# A lower bound from separate bonds, with squares for the couplings between them: the out-of-plane π electrons of propynal

Propynal (C₃H₂O, SMILES C#CC=O, with its heavy atoms numbered from the left). Bond lengths in Å: C1–C2, C3–O 1.20. We keep 4 electrons in 4 atom-centred combinations of RHF/6-31G* orbitals, and freeze the other 24. They are 1 = p(C1), 2 = p(C2), 3 = p(C3), 4 = p(O). Only the Coulomb integrals (pp|qq) are kept, and the mean field of the others is included in h.

H = Σ h_pq E_pq + ½ Σ (pq|rs) (E_pq E_rs − δ_qr E_ps), where E_pq = a†_p↑ a_q↑ + a†_p↓ a_q↓. It is defined by these rounded integrals, in units of 10 millihartree, with h_pq = h_qp and (pq|rs) = (qp|rs) = (rs|pq). Any others are zero.
h11 = −104, h22 = −126, h33 = −131, h44 = −147, h12 = −19, h13 = 3, h23 = −14, h24 = 2, h34 = −17
(11|11) = 63, (11|22) = 36, (11|33) = 19, (11|44) = 15, (22|22) = 65, (22|33) = 32, (22|44) = 22, (33|33) = 65, (33|44) = 38, (44|44) = 82

Proved bounds are rounded outwards, the gaps between them come from the printed numbers, and a number after “at most” is rounded up. Means, estimates and other approximate numbers below are rounded one at a time, so a list of them can miss its exact total in the last digit, and one that shows as zero may just be small. The bounds and gains that are used to compare choices come from unrounded coefficients, so a proof with rounded ones can differ from them. Choices that are combined are tuned again together, so their gains do not simply add.

The aim is to bound the lowest energy E of 4 electrons from below, while solving nothing larger than two orbitals. Write E12 for E_pq with p = 1 and q = 2, n1 = E11, T12 = E12 + E21, d1 = n1 (n1 − 1)/2 for double occupation, and |X|² = X†X.

## Choosing the fragments

Keep together pairs of orbitals that form bonds in the Hartree–Fock state, and give each fragment the number of electrons that it has there, rounded:
A: orbitals 1 and 2, joined by h12 = −19, with two electrons
B: orbitals 3 and 4, joined by h34 = −17, with two electrons
Solving each bond in the mean field of the rest gives occupations near m = (1, 1, 0.8, 1.2). The potential that these put on each orbital from the other fragments is (33.2, 52, 51, 37). Measure each fragment's excess of electrons Q, and each bond's dipole D, from them:
QA = n1 + n2 − 2, QB = n3 + n4 − 2
DA = (n1 − n2)/2, DB = (n3 − n4)/2 + 0.2

Then, with the mean field's double counting as the constant,
H = −85.2 + HA + HB + W + 3 T13 − 14 T23 + 2 T24
HA = −70.8 n1 − 74 n2 + 63 d1 + 65 d2 + 36 n1 n2 − 19 T12
HB = −80 n3 − 110 n4 + 65 d3 + 82 d4 + 38 n3 n4 − 17 T34
W = 22 QA QB + 7 QA DB − 10 QB DA − 6 DA DB

## A trial state

Each bond's lowest singlet comes from a 3 × 3 matrix. With the electrons created in the order of their orbitals, up before down, the fragments' states are close to
φA = 33|20⟩ + 50|↑↓⟩ − 50|↓↑⟩ + 36|02⟩, with ⟨HA⟩ ≈ −135.32 and ⟨DA²⟩ ≈ 0.32
φB = 21|20⟩ + 50|↑↓⟩ − 50|↓↑⟩ + 46|02⟩, with ⟨HB⟩ ≈ −174.90 and ⟨DB²⟩ ≈ 0.29
From the unrounded means, their product Φ has an energy of about −395.42. Mixing in a little of what the couplings do to it, in amounts that are tuned numerically with the whole of H, gives
ψ = (1 + 0.08 DA DB − 0.07 E13 + 0.13 E23 + 0.03 E31 + 0.18 E32 − 0.09 E42) Φ
and summing exactly over its determinants shows that E ≤ −398.84.

## A first bound

Each T lies between −2 and 2, so the hops between fragments contribute at least −38. W has only cross terms, and since 2xy ≥ −x² − y², it becomes a sum of squares once enough of each Q² and D² is added. What is added is subtracted from that fragment's Hamiltonian. The amounts are tuned numerically. A Q² costs nothing so long as the fragment still prefers its own number of electrons, but a D² costs its mean value, so the tuning keeps those small.

Completing squares exactly, with the last Q eliminated, confirms that
W + 27.8 QA² + 29.5 QB² + 4 DA² + 4.1 DB² ≥ 0.
Subtract from each fragment's Hamiltonian all the terms that were added for it to complete squares, and also μQ, with μ = −12, which changes nothing as the Q add up to zero. Its lowest levels with each number of electrons, rounded down, are then these.

| fragment | 0 | 1 | 2 | 3 | 4 |
| --- | --- | --- | --- | --- | --- |
| A | −135.20 | −132.27 | −136.69 | −117.01 | −104.80 |
| B | −142.17 | −159.83 | −176.13 | −172.12 | −175.17 |

Adding the lowest of each gives E ≥ −85.2 − 38 − 136.69 − 176.13 = −436.02.

The lower bound is at most 37.18 below the upper bound. Evaluating each nonnegative part in ψ shows where that slack lies.

| part | slack |
| --- | --- |
| the bound on the hops | 31.76 |
| the quadratic form | 4.31 |
| fragment A, above its lowest level | 0.62 |
| fragment B, above its lowest level | 0.49 |

## What to improve

The couplings lower the energy from Φ to ψ by only about 3.42, as they act at second order, while this bound pays for them at first order. The cure is to use squares whose large part gives zero on Φ.

For the hops, it may help to use each bond's bonding and antibonding orbitals, which are nearly full and nearly empty unless the bond is stretched. Name them after the bond, with a star for antibonding. Before normalizing, simple ones are
A = (1, 1) and A* = (1, −1) on orbitals 1 and 2, with ⟨nA*⟩ ≈ 0.07 in φA
B = (3, 4) and B* = (4, −3) on orbitals 3 and 4, with ⟨nB*⟩ ≈ 0.09 in φB
Between the normalized orbitals, the hops are
−(25/√50) T(A, B) − (50/√50) T(A, B*) + (43/√50) T(A*, B) + (74/√50) T(A*, B*)

With the best coefficients, better squares would gain this much (computed, not proved).

| better squares for | gain |
| --- | --- |
| the hops as they stand | 12.12 |
| the hops in terms of bonding and antibonding orbitals | 23.51 |
| the dipoles | 2.30 |

Combined with the dipoles, the two ways of treating the hops would gain about 17.76 and 26.49 in all, when tuned together. Treat the hops in terms of bonding and antibonding orbitals and the dipoles.

Besides rounding, two things can make a proof fall short: its tuning leaves safety margins, and it doesn't split a coupling between two fragments if either unrounded part would be under a fifth of it.

## Squares for the hops that Pauli's principle blocks

A hop τ T between two nearly full orbitals p and q can hardly act. Summing over spin, |α a_p† − τ a_q†|²/α = τ T_pq + α (2 − n_p) + (τ²/α)(2 − n_q), in which both new terms nearly vanish on Φ. Between two nearly empty orbitals, use |α a_p + τ a_q|²/α in the same way. With α tuned, and rounding up,
−(25/√50) T(A, B) + 3.02(2 − nA) + 4.14(2 − nB) ≥ 0
(74/√50) T(A*, B*) + 12.2 nA* + 8.98 nB* ≥ 0

## Squares for the charge transfer

Let [Q > 0] and [Q < 0] project on too many and too few electrons in the fragment of orbital p. Removing an electron from p either starts from Q > 0 or ends at Q < 0, so, summing over spin,
|α a_p [Q > 0] + τ a_q|²/α + |α′ a_p† [Q < 0] − τ a_q†|²/α′ = τ T_pq + α n_p [Q > 0] + (τ²/α) n_q + α′ (2 − n_p) [Q < 0] + (τ²/α′)(2 − n_q).
The terms with α and α′ act only on ionized fragments, whose levels have room to come down. A hop's coefficient can be split into a part τ for each of its ends, to use the room in both fragments. With tuned values, and rounding up,
−(12/√50) T(A, B*) + 2.7 nA [QA > 0] + 1.07 nB* + 4.4(2 − nA) [QA < 0] + 0.66(2 − nB*) ≥ 0
−(38/√50) T(A, B*) + 14.1 nB* [QB > 0] + 2.05 nA + 8.68(2 − nB*) [QB < 0] + 3.33(2 − nA) ≥ 0
(21/√50) T(A*, B) + 11 nA* [QA > 0] + 0.81 nB + 2.61(2 − nA*) [QA < 0] + 3.39(2 − nB) ≥ 0
(22/√50) T(A*, B) + 2.73 nB [QB > 0] + 3.55 nA* + 12(2 − nB) [QB < 0] + 0.81(2 − nA*) ≥ 0

## Squares for the dispersion

Give half of each product of two dipoles to each of its bonds. The terms of W with a dipole are then Σ D V, where the fields are
VA = −10 QB − 3 DB
VB = 7 QA − 3 DA
D doesn't vanish on a bond's state φ, but the anti-Hermitian current E_pq − E_qp excites φ in nearly the same way. So R = D + y (E_pq − E_qp) nearly annihilates it, when y minimizes the length of Rφ:
RA = DA − 0.34(E12 − E21), with ⟨|RA|²⟩ ≈ 0.001 in φA
RB = DB − 0.32(E34 − E43), with ⟨|RB|²⟩ ≈ 0.010 in φB
The current drops out of the cross term of the square w |R + V/2w|² = w |R|² + D V + V²/4w, because it commutes with V. That replaces D V by −V²/4w, a polarization energy, and subtracts w |R|² from the bond's Hamiltonian. So w can grow until that brings one of the bond's other levels down to φ. Tuning all the coefficients together gives w = 12.8 for A and w = 10.6 for B. What is left of W is its terms with two Q, which we call W′.

## The improved bound

Completing squares exactly, with the last Q eliminated, confirms that
W′ − VA²/51.2 − VB²/42.4 + 18.2 QA² + 7.9 QB² + 0.9 DA² + 1.1 DB² ≥ 0.
Subtract from each fragment's Hamiltonian all the terms that were added for it to complete squares, and also μQ, with μ = −13.5, which changes nothing as the Q add up to zero. Its lowest levels with each number of electrons, rounded down, are then these.

| fragment | 0 | 1 | 2 | 3 | 4 |
| --- | --- | --- | --- | --- | --- |
| A | −128.14 | −143.60 | −143.87 | −142.70 | −126.40 |
| B | −116.81 | −180.44 | −180.83 | −180.54 | −141.45 |

Adding the lowest of each gives E ≥ −85.2 − 143.87 − 180.83 = −409.9.

The lower bound is at most 11.06 below the upper bound. Evaluating each nonnegative part in ψ shows where that slack lies.

| part | slack |
| --- | --- |
| the squares for T(A, B) | 0.75 |
| the squares for T(A, B*) | 2.83 |
| the squares for T(A*, B) | 2.64 |
| the squares for T(A*, B*) | 1.61 |
| the square with RA | 0.11 |
| the square with RB | 0.18 |
| the quadratic form | 0.53 |
| fragment A, above its lowest level | 1.26 |
| fragment B, above its lowest level | 1.15 |

## Result

So −409.90 ≤ E ≤ −398.84 is proved for this Hamiltonian. The window is 11.06 wide (about 111 millihartree). Diagonalizing in floating point gives E ≈ −399.20, which isn't part of the proof.

# The same method for one C=C bond and one lone pair of the cyanomethyl anion with its N–C2 bond stretched to 3.05 Å

The cyanomethyl anion (C₂H₂N⁻, SMILES N#C[CH2-], with its heavy atoms numbered from the left), with its N–C2 bond stretched from 1.18 to 3.05 Å. Bond lengths in Å: C2–C3 1.35. We keep 6 electrons in 5 atom-centred combinations of RHF/6-31G orbitals, and freeze the other 16. They are 1 = sp(C2→C3), 2 = sp(C3→C2), 3 = p(C2), 4 = p(C3), 5 = p(N). Only the Coulomb integrals (pp|qq) and the larger exchange integrals (pq|pq) are kept, and the mean field of the others is included in h. Off-diagonal elements of h that are smaller than 20 millihartree are dropped.

H = Σ h_pq E_pq + ½ Σ (pq|rs) (E_pq E_rs − δ_qr E_ps), where E_pq = a†_p↑ a_q↑ + a†_p↓ a_q↓. It is defined by these rounded integrals, in millihartree, with h_pq = h_qp and (pq|rs) = (qp|rs) = (rs|pq). Any others are zero.
h11 = −2130, h22 = −2145, h33 = −1841, h44 = −1830, h55 = −1177, h12 = −600, h34 = −145
(11|11) = 844, (11|22) = 543, (11|33) = 626, (11|44) = 393, (11|55) = 159, (22|22) = 822, (22|33) = 402, (22|44) = 602, (22|55) = 129, (33|33) = 619, (33|44) = 323, (33|55) = 169, (44|44) = 600, (44|55) = 117, (55|55) = 624
(13|13) = 71, (24|24) = 70

The aim is to bound the lowest energy E of 6 electrons from below, while solving nothing larger than two orbitals.

An exchange integral K = (pq|pq) contributes −½ K n_p n_q − 2K S_p·S_q + K P_pq to H, where S_p is the spin in orbital p and P_pq = (E_pq² + E_qp²)/2 moves a pair. Between fragments, count its first term as part of the Coulomb repulsion.

## Choosing the fragments

Keep together pairs of orbitals that form bonds in the Hartree–Fock state, and give each fragment the number of electrons that it has there, rounded:
A: orbitals 1 and 2, joined by h12 = −600, with two electrons
B: orbitals 3 and 4, joined by h34 = −145, with two electrons
C: orbital 5, with two electrons
Solving each bond in the mean field of the rest gives occupations near m = (1, 1, 0.8, 1.2, 2). The potential that these put on each orbital from the other fragments is (1262, 1260, 1330.5, 1194, 563.6). Measure each fragment's excess of electrons Q, and each bond's dipole D, from them:
QA = n1 + n2 − 2, QB = n3 + n4 − 2, QC = n5 − 2
DA = (n1 − n2)/2, DB = (n3 − n4)/2 + 0.2

Then, with the mean field's double counting as the constant,
H = −3073.2 + HA + HB + HC + W − 142 S1·S3 + 71 P13 − 140 S2·S4 + 70 P24
HA = −868 n1 − 885 n2 + 844 d1 + 822 d2 + 543 n1 n2 − 600 T12
HB = −510.5 n3 − 636 n4 + 619 d3 + 600 d4 + 323 n3 n4 − 145 T34
HC = −613.4 n5 + 624 d5
W = 488.125 QA QB + 144 QA QC + 16.25 QA DB + 143 QB QC + 7.25 QB DA + 30 QC DA + 52 QC DB + 362.5 DA DB

## A trial state

Each bond's lowest singlet comes from a 3 × 3 matrix. With the electrons created in the order of their orbitals, up before down, the fragments' states are close to
φA = 43|20⟩ + 50|↑↓⟩ − 50|↓↑⟩ + 46|02⟩, with ⟨HA⟩ ≈ −2273.9 and ⟨DA²⟩ ≈ 0.44
φB = 24|20⟩ + 50|↑↓⟩ − 50|↓↑⟩ + 41|02⟩, with ⟨HB⟩ ≈ −1014.7 and ⟨DB²⟩ ≈ 0.29
φC = |2⟩, with ⟨HC⟩ ≈ −602.8
From the unrounded means, their product Φ has an energy of about −6965.1. Mixing in a little of what the couplings do to it, in amounts that are tuned numerically with the whole of H, gives
ψ = (1 − 0.18 DA DB) Φ
and summing exactly over its determinants shows that E ≤ −6974.1.

## A first bound

Each P_pq − 2 S_p·S_q is at least −1, as its two parts act on different occupations, so the exchange contributes at least −141.

Completing squares exactly, with the last Q eliminated, confirms that
W + 625 QA² + 278 QB² + 70 QC² + 170 DA² + 195 DB² ≥ 0.
Subtract from each fragment's Hamiltonian all the terms that were added for it to complete squares, and also μQ, with μ = 86, which changes nothing as the Q add up to zero. Its lowest levels with each number of electrons, rounded down, are then these.

| fragment | 0 | 1 | 2 | 3 | 4 |
| --- | --- | --- | --- | --- | --- |
| A | −2328.0 | −2058.1 | −2351.8 | −2064.4 | −2340.0 |
| B | −947.8 | −968.8 | −1083.2 | −1033.6 | −1073.8 |
| C | −108.0 | −597.4 | −602.8 | none | none |

Adding the lowest of each gives E ≥ −3073.2 − 141 − 2351.8 − 1083.2 − 602.8 = −7252.

The lower bound is at most 277.9 below the upper bound.

| part | slack |
| --- | --- |
| the bound on the exchange | 141.0 |
| the quadratic form | 115.5 |
| fragment A, above its lowest level | 8.0 |
| fragment B, above its lowest level | 13.3 |
| fragment C, above its lowest level | 0.0 |
| rounding of the total and of the rows above | 0.1 |

## What to improve

The couplings lower the energy from Φ to ψ by only about 9.0, as they act at second order, while this bound pays for them at first order.

With the best coefficients, better squares would gain this much (computed, not proved).

| better squares for | gain |
| --- | --- |
| the exchange | 120.2 |
| the dipoles | 127.1 |

Treat the exchange and the dipoles. Together they could gain about 251.0.

## Squares for the exchange

The spin S_p of one orbital in a bond turns the bond's singlet into its triplet. So does the anti-Hermitian spin current S_pq − S_qp, where S_pq = ½ a_p† σ a_q with σ the Pauli matrices. A combination Y of the two annihilates the singlet if, apart from its sign, the current's coefficient is the covalent amplitude divided by the sum of the ionic ones. Rounding that gives
Y1 = S1 − 0.56(S12 − S21)
Y2 = S2 + 0.56(S12 − S21)

For a spin S_r in another fragment, summing over components, |α Y_p + ½ τ S_r|²/α = τ S_p·S_r + α |Y_p|² + (τ²/4α) S_r², and α can grow until an excited level of p's fragment comes down to its ground state. With tuned values, and rounding up,
−142 S1·S3 + 458|Y1|² + 11.1 S3² ≥ 0
−140 S2·S4 + 454|Y2|² + 10.8 S4² ≥ 0

Removing a pair from orbital p, with b_p = a_p↓ a_p↑, either starts from Q > 0 in its fragment or ends at Q < −1. With brackets for the projectors on these, and e_p = 1 − n_p + d_p for an empty orbital, the squares |α b_p [Q > 0] + τ b_q|²/α + |α′ b_p† [Q < −1] + τ b_q†|²/α′ give, after rounding up,
71 P13 + 528 d1 [QA > 0] + 9.6 d3 + 720 e1 [QA < −1] + 7.1 e3 ≥ 0
70 P24 + 488 d2 [QA > 0] + 10.1 d4 + 738 e2 [QA < −1] + 6.7 e4 ≥ 0

## Squares for the dispersion

The terms of W with a dipole are then Σ D V, where the fields are
VA = 7.25 QB + 30 QC + 181.25 DB
VB = 16.25 QA + 52 QC + 181.25 DA
D doesn't vanish on a bond's state φ, but the anti-Hermitian current E_pq − E_qp excites φ in nearly the same way. So R = D + y (E_pq − E_qp) nearly annihilates it, when y minimizes the length of Rφ:
RA = DA − 0.44(E12 − E21), with ⟨|RA|²⟩ ≈ 0.001 in φA
RB = DB − 0.32(E34 − E43), with ⟨|RB|²⟩ ≈ 0.007 in φB
Tuning all the coefficients together gives w = 412 for A and w = 313 for B.

## The improved bound

Completing squares exactly, with the last Q eliminated, confirms that
W′ − VA²/1648 − VB²/1252 + 230 QA² + 276 QB² + 39 QC² + 27 DA² + 21 DB² ≥ 0.
Subtract from each fragment's Hamiltonian all the terms that were added for it to complete squares, and also μQ, with μ = 53, which changes nothing as the Q add up to zero. Its lowest levels with each number of electrons, rounded down, are then these.

| fragment | 0 | 1 | 2 | 3 | 4 |
| --- | --- | --- | --- | --- | --- |
| A | −2272.0 | −1835.9 | −2287.1 | −2283.3 | −1710.0 |
| B | −1025.2 | −985.3 | −1039.7 | −985.5 | −1025.1 |
| C | −50.0 | −599.4 | −602.8 | none | none |

Adding the lowest of each gives E ≥ −3073.2 − 2287.1 − 1039.7 − 602.8 = −7002.8.

The lower bound is at most 28.7 below the upper bound.

| part | slack |
| --- | --- |
| the squares for S1·S3 | 5.7 |
| the squares for P13 | 2.4 |
| the squares for S2·S4 | 5.6 |
| the squares for P24 | 2.9 |
| the square with RA | 0.8 |
| the square with RB | 7.1 |
| the quadratic form | 0.7 |
| fragment A, above its lowest level | 3.3 |
| fragment B, above its lowest level | 0.1 |
| fragment C, above its lowest level | 0.0 |
| rounding of the total and of the rows above | 0.1 |

## Result

So −7002.8 ≤ E ≤ −6974.1 is proved for this Hamiltonian. The window is 28.7 millihartree wide. Diagonalizing in floating point gives E ≈ −6979.9, which isn't part of the proof.

# The same method for one C=C bond and one lone pair of the molecule C=C=C=N with its C2–C3 bond stretched to 1.70 Å

The molecule C₃H₃N (SMILES C=C=C=N, with its heavy atoms numbered from the left), with its C2–C3 bond stretched from 1.27 to 1.70 Å. We keep 6 electrons in 5 atom-centred combinations of RHF/6-31G orbitals, and freeze the other 22. They are 1 = sp(C2→C3), 2 = sp(C3→C2), 3 = sp(N), 4 = p(C2), 5 = p(C3). Only the Coulomb integrals (pp|qq) and the larger exchange integrals (pq|pq) are kept, and the mean field of the others is included in h. Off-diagonal elements of h that are smaller than 20 millihartree are dropped.

H = Σ h_pq E_pq + ½ Σ (pq|rs) (E_pq E_rs − δ_qr E_ps), where E_pq = a†_p↑ a_q↑ + a†_p↓ a_q↓. It is defined by these rounded integrals, in units of 10 millihartree, with h_pq = h_qp and (pq|rs) = (qp|rs) = (rs|pq). Any others are zero.
h11 = −235, h22 = −257, h33 = −225, h44 = −194, h55 = −223, h12 = −35, h13 = −2, h14 = −3, h25 = 4, h34 = 4, h35 = −15, h45 = −11
(11|11) = 80, (11|22) = 47, (11|33) = 19, (11|44) = 58, (11|55) = 35, (22|22) = 79, (22|33) = 29, (22|44) = 35, (22|55) = 59, (33|33) = 80, (33|44) = 18, (33|55) = 32, (44|44) = 58, (44|55) = 29, (55|55) = 59
(14|14) = 7, (25|25) = 8

The aim is to bound the lowest energy E of 6 electrons from below, while solving nothing larger than two orbitals.

## Choosing the fragments

Keep together pairs of orbitals that form bonds in the Hartree–Fock state, and give each fragment the number of electrons that it has there, rounded:
A: orbitals 1 and 2, joined by h12 = −35, with two electrons
B: orbital 3, with two electrons
C: orbitals 4 and 5, joined by h45 = −11, with two electrons
Solving each bond in the mean field of the rest gives occupations near m = (1, 1, 2, 1, 1). The potential that these put on each orbital from the other fragments is (127.5, 148, 98, 125.5, 154). Measure each fragment's excess of electrons Q, and each bond's dipole D, from them:
QA = n1 + n2 − 2, QB = n3 − 2, QC = n4 + n5 − 2
DA = (n1 − n2)/2, DC = (n4 − n5)/2

Then, with the mean field's double counting as the constant,
H = −375.5 + HA + HB + HC + W − 2 T13 − 3 T14 + 4 T25 + 4 T34 − 15 T35 − 14 S1·S4 + 7 P14 − 16 S2·S5 + 8 P25
HA = −107.5 n1 − 109 n2 + 80 d1 + 79 d2 + 47 n1 n2 − 35 T12
HB = −127 n3 + 80 d3
HC = −68.5 n4 − 69 n5 + 58 d4 + 59 d5 + 29 n4 n5 − 11 T45
W = 24 QA QB + 44.875 QA QC − 0.25 QA DC + 25 QB QC − 10 QB DA − 14 QB DC − 0.25 QC DA + 39.5 DA DC

## A trial state

Each bond's lowest singlet comes from a 3 × 3 matrix. With the electrons created in the order of their orbitals, up before down, the fragments' states are close to
φA = 39|20⟩ + 50|↑↓⟩ − 50|↓↑⟩ + 41|02⟩, with ⟨HA⟩ ≈ −225.13 and ⟨DA²⟩ ≈ 0.39
φB = |2⟩, with ⟨HB⟩ ≈ −174.00
φC = 27|20⟩ + 50|↑↓⟩ − 50|↓↑⟩ + 26|02⟩, with ⟨HC⟩ ≈ −120.23 and ⟨DC²⟩ ≈ 0.22
From the unrounded means, their product Φ has an energy of about −894.87. Mixing in a little of what the couplings do to it, in amounts that are tuned numerically with the whole of H, gives
ψ = (1 − 0.25 DA DC + 0.03 E14 + 0.03 E15 − 0.03 E24 − 0.04 E25 + 0.03 E41 + 0.02 E42 − 0.08 E43 − 0.03 E51 − 0.03 E52 + 0.3 E53) Φ
and summing exactly over its determinants shows that E ≤ −903.69.

## A first bound

Each T lies between −2 and 2, so the hops between fragments contribute at least −56. Each P_pq − 2 S_p·S_q is at least −1, as its two parts act on different occupations, so the exchange contributes at least −15.

Completing squares exactly, with the last Q eliminated, confirms that
W + 33 QA² + 39.6 QB² + 24.3 QC² + 18.6 DA² + 21.2 DC² ≥ 0.
Subtract from each fragment's Hamiltonian all the terms that were added for it to complete squares, and also μQ, with μ = −7, which changes nothing as the Q add up to zero. Its lowest levels with each number of electrons, rounded down, are then these.

| fragment | 0 | 1 | 2 | 3 | 4 |
| --- | --- | --- | --- | --- | --- |
| A | −146.00 | −187.91 | −232.92 | −216.93 | −204.00 |
| B | −172.40 | −173.60 | −174.00 | none | none |
| C | −111.20 | −116.36 | −126.74 | −123.36 | −125.20 |

Adding the lowest of each gives E ≥ −375.5 − 56 − 15 − 232.92 − 174 − 126.74 = −980.16.

The lower bound is at most 76.47 below the upper bound.

| part | slack |
| --- | --- |
| the bound on the hops | 42.72 |
| the bound on the exchange | 15.11 |
| the quadratic form | 15.09 |
| fragment A, above its lowest level | 1.20 |
| fragment B, above its lowest level | 0.05 |
| fragment C, above its lowest level | 2.30 |

## What to improve

The couplings lower the energy from Φ to ψ by only about 8.82, as they act at second order, while this bound pays for them at first order.

For the hops, it may help to use each bond's bonding and antibonding orbitals, which are nearly full and nearly empty unless the bond is stretched. Before normalizing, simple ones are
A = (1, 1) and A* = (1, −1) on orbitals 1 and 2, with ⟨nA*⟩ ≈ 0.02 in φA
C = (1, 1) and C* = (1, −1) on orbitals 4 and 5, with ⟨nC*⟩ ≈ 0.17 in φC
Between the normalized orbitals, the hops are
−(2/√2) T(A, 3) − (2/√2) T(A*, 3) + 0.5 T(A, C) − 3.5 T(A, C*) − 3.5 T(A*, C) + 0.5 T(A*, C*) − (11/√2) T(3, C) + (19/√2) T(3, C*)

With the best coefficients, better squares would gain this much (computed, not proved).

| better squares for | gain |
| --- | --- |
| the hops as they stand | 40.30 |
| the hops in terms of bonding and antibonding orbitals | 41.33 |
| the exchange | 10.71 |
| the dipoles | 12.15 |

Combined with the exchange and the dipoles, the two ways of treating the hops would gain about 53.44 and 51.54 in all, when tuned together. Treat the hops as they stand, the exchange and the dipoles.

## Squares for the charge transfer

With tuned values, and rounding up,
−2 T13 + 2.9(2 − n3) [QB < 0] + 1.38(2 − n1) ≥ 0
−T14 + 1.6 n1 [QA > 0] + 0.63 n4 + 4.4(2 − n1) [QA < 0] + 0.23(2 − n4) ≥ 0
−2 T14 + 3 n4 [QC > 0] + 1.34 n1 + 3.7(2 − n4) [QC < 0] + 1.09(2 − n1) ≥ 0
4 T25 + 4.82 n2 [QA > 0] + 3.32 n5 + 24(2 − n2) [QA < 0] + 0.67(2 − n5) ≥ 0
4 T34 + 4.65(2 − n3) [QB < 0] + 3.45(2 − n4) ≥ 0
−15 T35 + 24.2(2 − n3) [QB < 0] + 9.3(2 − n5) ≥ 0

## Squares for the exchange

The spin S_p of one orbital in a bond turns the bond's singlet into its triplet. So does the anti-Hermitian spin current S_pq − S_qp, where S_pq = ½ a_p† σ a_q with σ the Pauli matrices. A combination Y of the two annihilates the singlet if, apart from its sign, the current's coefficient is the covalent amplitude divided by the sum of the ionic ones. Rounding that gives
Y1 = S1 − 0.63(S12 − S21)
Y2 = S2 + 0.63(S12 − S21)

With tuned values, and rounding up,
−14 S1·S4 + 10.9|Y1|² + 4.5 S4² ≥ 0
−16 S2·S5 + 13.9|Y2|² + 4.61 S5² ≥ 0

Removing a pair from orbital p, with b_p = a_p↓ a_p↑, either starts from Q > 0 in its fragment or ends at Q < −1. With brackets for the projectors on these, and e_p = 1 − n_p + d_p for an empty orbital, the squares |α b_p [Q > 0] + τ b_q|²/α + |α′ b_p† [Q < −1] + τ b_q†|²/α′ give
7 P14 + 12.5 d1 [QA > 0] + 3.92 d4 + 21.8 e1 [QA < −1] + 2.25 e4 ≥ 0
8 P25 + 8.8 d2 [QA > 0] + 7.28 d5 + 42 e2 [QA < −1] + 1.53 e5 ≥ 0

## Squares for the dispersion

The terms of W with a dipole are then Σ D V, where the fields are
VA = −10 QB − 0.25 QC + 19.75 DC
VC = −0.25 QA − 14 QB + 19.75 DA
D doesn't vanish on a bond's state φ, but the anti-Hermitian current E_pq − E_qp excites φ in nearly the same way. So R = D + y (E_pq − E_qp) nearly annihilates it, when y minimizes the length of Rφ:
RA = DA − 0.4(E12 − E21), with ⟨|RA|²⟩ ≈ 0.000 in φA
RC = DC − 0.26(E45 − E54), with ⟨|RC|²⟩ ≈ 0.000 in φC
Tuning all the coefficients together gives w = 42 for A and w = 28.2 for C.

## The improved bound

Completing squares exactly, with the last Q eliminated, confirms that
W′ − VA²/168 − VC²/112.8 + 22 QA² + 7.7 QB² + 23 QC² + 6.1 DA² + 3.7 DC² ≥ 0.
Subtract from each fragment's Hamiltonian all the terms that were added for it to complete squares, and also μQ, with μ = −7, which changes nothing as the Q add up to zero. Its lowest levels with each number of electrons, rounded down, are then these.

| fragment | 0 | 1 | 2 | 3 | 4 |
| --- | --- | --- | --- | --- | --- |
| A | −227.54 | −229.46 | −231.89 | −231.70 | −196.82 |
| B | −108.30 | −173.45 | −174.00 | none | none |
| C | −144.48 | −145.68 | −146.29 | −146.04 | −145.10 |

Adding the lowest of each gives E ≥ −375.5 − 231.89 − 174 − 146.29 = −927.68.

The lower bound is at most 23.99 below the upper bound.

| part | slack |
| --- | --- |
| the squares for T13 | 1.69 |
| the squares for T14 | 3.30 |
| the squares for T25 | 3.61 |
| the squares for T34 | 1.57 |
| the squares for T35 | 1.94 |
| the squares for S1·S4 | 2.62 |
| the squares for P14 | 0.84 |
| the squares for S2·S5 | 2.56 |
| the squares for P25 | 1.48 |
| the square with RA | 0.14 |
| the square with RC | 0.98 |
| the quadratic form | 1.81 |
| fragment A, above its lowest level | 0.62 |
| fragment B, above its lowest level | 0.07 |
| fragment C, above its lowest level | 0.77 |
| rounding of the total and of the rows above | −0.01 |

## Result

So −927.68 ≤ E ≤ −903.69 is proved for this Hamiltonian. The window is 23.99 wide (about 240 millihartree). Diagonalizing in floating point gives E ≈ −905.52, which isn't part of the proof.